Quantum free energy of an ion in a soft cubic cage at T = 1

With ħ and Boltzmann's constant 1, H = (p_x² + p_y² + p_z²)/2 + V on the whole of space, and V = −x² − y² − z² + (1/4)(x² + y² + z²)² + (1/4)x⁴ + (1/4)y⁴ + (1/4)z⁴. Bound F = −T ln Z, where Z = tr e^(−H/T).

Bounds are rounded outwards (lower ones down, upper ones up), and the gaps between them come from the printed numbers, unless stated otherwise.

Expanded, V = (1/2)x⁴ + (1/2)x²y² + (1/2)x²z² + (1/2)y⁴ + (1/2)y²z² + (1/2)z⁴ − x² − y² − z².

Take a Gaussian state centred at 0 with covariances [1/2, 0, 0; 0, 1/2, 0; 0, 0, 1/2] in position and [6/5, 0, 0; 0, 6/5, 0; 0, 0, 6/5] in momentum. By Wick, ⟨x⁴⟩ = 3/4, ⟨x²y²⟩ = 1/4, ⟨x²z²⟩ = 1/4, ⟨y⁴⟩ = 3/4, ⟨y²z²⟩ = 1/4, ⟨z⁴⟩ = 3/4, ⟨x²⟩ = 1/2, ⟨y²⟩ = 1/2 and ⟨z²⟩ = 1/2, so ⟨H⟩ = 9/5 + 3/8 + 1/8 + 1/8 + 3/8 + 1/8 + 3/8 − 1/2 − 1/2 − 1/2 = 9/5. The covariances' product has eigenvalues (n + ½)² = 3/5, 3/5, 3/5, and those Bose occupations give the entropy S = Σ[(n + 1)ln(n + 1) − n ln n] ≈ 1.99247. Any state has ⟨H⟩ − TS ≥ F (Gibbs–Bogoliubov), so F ≤ −0.1924.

Oscillator states |n,m,l⟩ of frequencies 3/2, 3/2 and 3/2 have ⟨H⟩ = (1/3)n² + (2/9)nm + (2/9)nl + (1/3)m² + (2/9)ml + (1/3)l² + (23/36)n + (23/36)m + (23/36)l + 19/24, whose lowest values are 0.792, 1.764, 1.764, 1.764, 2.958, 2.958, 2.958. By Peierls's inequality their Boltzmann factors sum to at most Z, so all those with n, m, l ≤ 9 together give F ≤ −0.2679.

From below, V = (5/8)x² + (5/8)y² + (5/8)z² − 127/64 + P with P = (1/4)(x² + y² + z² − 5/2)² + (1/4)(x² − 3/4)² + (1/4)(y² − 3/4)² + (1/4)(z² − 3/4)² ≥ 0. Dropping P lowers every level, and leaves a harmonic well with floor −127/64 and ω² = 5/4, 5/4, 5/4. The floor plus Σ T ln(2 sinh(ω/2T)), about −1.9844 + 0.1631 + 0.1631 + 0.1631, gives F ≥ −1.4951.

Another split, picked for its gap in a larger basis, is V = 2x² + 2y² + 2z² − 27/4 + P with P = (1/4)(x² + y² + z² − 9/2)² + (1/4)(x² − 3/2)² + (1/4)(y² − 3/2)² + (1/4)(z² − 3/2)². Now keep P, and let Π project on the harmonic well's states of few quanta. The levels of ΠHΠ bound F from above. Replacing P by the smaller PΠ(ΠPΠ)⁻¹ΠP (Bazley–Fox) bounds it from below, and changes only finitely many harmonic levels, so the rest sum exactly. Gaps are relative to the estimated mean energy above V's minimum, Δ ≈ 2.57.
quanta | states | F ≥ | F ≤ | gap/Δ | time
1 | 4 | −2.033 | 0.382 | 94% | <0.01 s
2 | 10 | −1.097 | −0.086 | 39% | <0.01 s
3 | 20 | −0.618 | −0.315 | 12% | 0.01 s
4 | 35 | −0.477 | −0.394 | 3.2% | 0.02 s
6 | 84 | −0.440 | −0.421 | 0.74% | 0.07 s
8 | 165 | −0.4332 | −0.4309 | 0.089% | 0.3 s
11 | 364 | −0.43250 | −0.43233 | 0.0066% | 0.9 s
14 | 680 | −0.432455 | −0.432441 | 0.00054% | 3 s
With 20 states the first levels lie in [0.58, 0.63], [1.63, 1.67], [1.63, 1.67], [1.63, 1.67], [2.55, 3.25], [2.55, 3.25], [2.55, 3.25]. With the first split, 84 states would leave an unrounded gap of 5.0% of Δ. That split's harmonic bound beats the first row's lower bound.

These are the bounds on F over a range of temperatures, with each simple method's parameters chosen anew.
T | harmonic: F ≥ | 680 states | Gaussian: F ≤ | Peierls: F ≤
2 | −4.955 | [−3.404, −3.402] | −2.997 | −3.148
1 | −1.496 | [−0.433, −0.432] | −0.192 | −0.267
1/2 | −0.402 | [0.425, 0.426] | 0.560 | 0.548
1/4 | −0.138 | [0.590, 0.591] | 0.685 | 0.685